Bottom of the lowest band, from local energies, in a body-centred tetragonal lattice with space group I4/mmm

A particle in the infinite continuum has H = −∇² + V, where

V = 0.5 C₁
C₁ = cos x cos z + cos y cos z

The coordinates are the phases bᵢ·r of the conventional cell's reciprocal basis, so ∇² = ∂x² + ∂y² + 0.25∂z², with energies in units of ħ²b₁²/2m. Reciprocal vectors G = (h, j, l) have integer entries with h + j + l even, and |G|² = h² + j² + 0.25l². Bound the least energy E₀, which is measured from V's mean.

Bounds are rounded outwards (lower ones down, upper ones up). Percentages come from the printed numbers.

Term by term, V ≥ v = −(0.5×2) = −1. To improve on E₀ ≥ −1, write H = (∇ + ∇S)†·(∇ + ∇S) + ε, with S real and periodic. Here ε = V + ∇²S − |∇S|² is the local energy of exp(−S). The first term is nonnegative and annihilates exp(−S), so min ε ≤ E₀ ≤ max ε (Barta).

Build S from C₁. Each symmetrized wave C below has −∇²C = tC, so its coefficient in ∇Cᵢ·∇Cⱼ is that in CᵢCⱼ times (tᵢ + tⱼ − t)/2.

wave | t | size at most
C₁ | 1.25 | 2
C₂ = cos 2z | 1 | 1
C₃ = cos x cos y | 2 | 1
C₄ = cos x cos y cos 2z | 3 | 1
C₅ = cos 2x + cos 2y | 4 | 2
C₆ = cos 2x cos 2z + cos 2y cos 2z | 5 | 2

C₁² = 1/2 + (1/2) C₂ + C₃ + C₄ + (1/4) C₅ + (1/4) C₆, so |∇C₁|² = 5/8 + (3/8) C₂ + (1/4) C₃ − (1/4) C₄ − (3/16) C₅ − (5/16) C₆

For S = s₁C₁, ε has mean −0.625 s₁², and its terms include C₁ times 0.5 − 1.25 s₁.

The coefficient 0.4 would make ∇²S cancel V. Taking just that, S = 0.4 C₁ gives
ε = −0.1 − 0.06 C₂ − 0.04 C₃ + 0.04 C₄ + 0.03 C₅ + 0.05 C₆.
The waves add up to at most 0.3000 in size, so E₀ ≥ −0.400.

Tuned for the true minimum, S = 0.33 C₁ gives
ε = −0.0680625 + 0.0875 C₁ − 0.0408375 C₂ − 0.027225 C₃ + 0.027225 C₄ + 0.02041875 C₅ + 0.03403125 C₆.
At (π/2, π/2, 0), ε ≈ −0.218, and subdivision proves −0.253 ≤ ε ≤ 0.18 everywhere.

Since min ε is concave in S, it can be maximized numerically, and then proved by subdivision. The listed waves join S in order of their terms' sizes in the last ε above. The shortfall is measured from the upper end of −0.1038234 ≤ E₀ ≤ −0.1038233, which Ritz's method and a Schur complement give in 874 fully symmetric functions (the ground state is positive, so it has that symmetry).

waves in S | rounded coefficient of C₁ | E₀ ≥ | relative shortfall | time
C₁ | 0.33 | −0.253 | 144% | 50 ms
+ C₂, C₆ | 0.38 | −0.156 | 50% | 0.2 s
+ C₃, C₄, C₅ | 0.39 | −0.130 | 25% | 0.4 s
+ 6 more from the previous row's ε | 0.40 | −0.1088 | 4.8% | 0.6 s
+ 12 more from the previous row's ε | 0.40 | −0.10452 | 0.67% | 0.9 s
+ 24 more from the previous row's ε | 0.40 | −0.103862 | 0.037% | 2.1 s

The dual of the first row minimizes the energy over densities subject only to the uncertainty relation ⟨−∇²⟩ ≥ (25/64) ⟨C₁⟩²/⟨5/8 + (3/8) C₂ + (1/4) C₃ − (1/4) C₄ − (3/16) C₅ − (5/16) C₆⟩. These means are uncertified:

mean of | relaxed density | ground state
C₁ | −0.86 | −0.43
−∇² | 0.18 | 0.11

Second-order perturbation theory gives −0.5²×(1/2)/1.25 ≈ −0.1000, which is provably too high, by about 3.7% of |E₀|.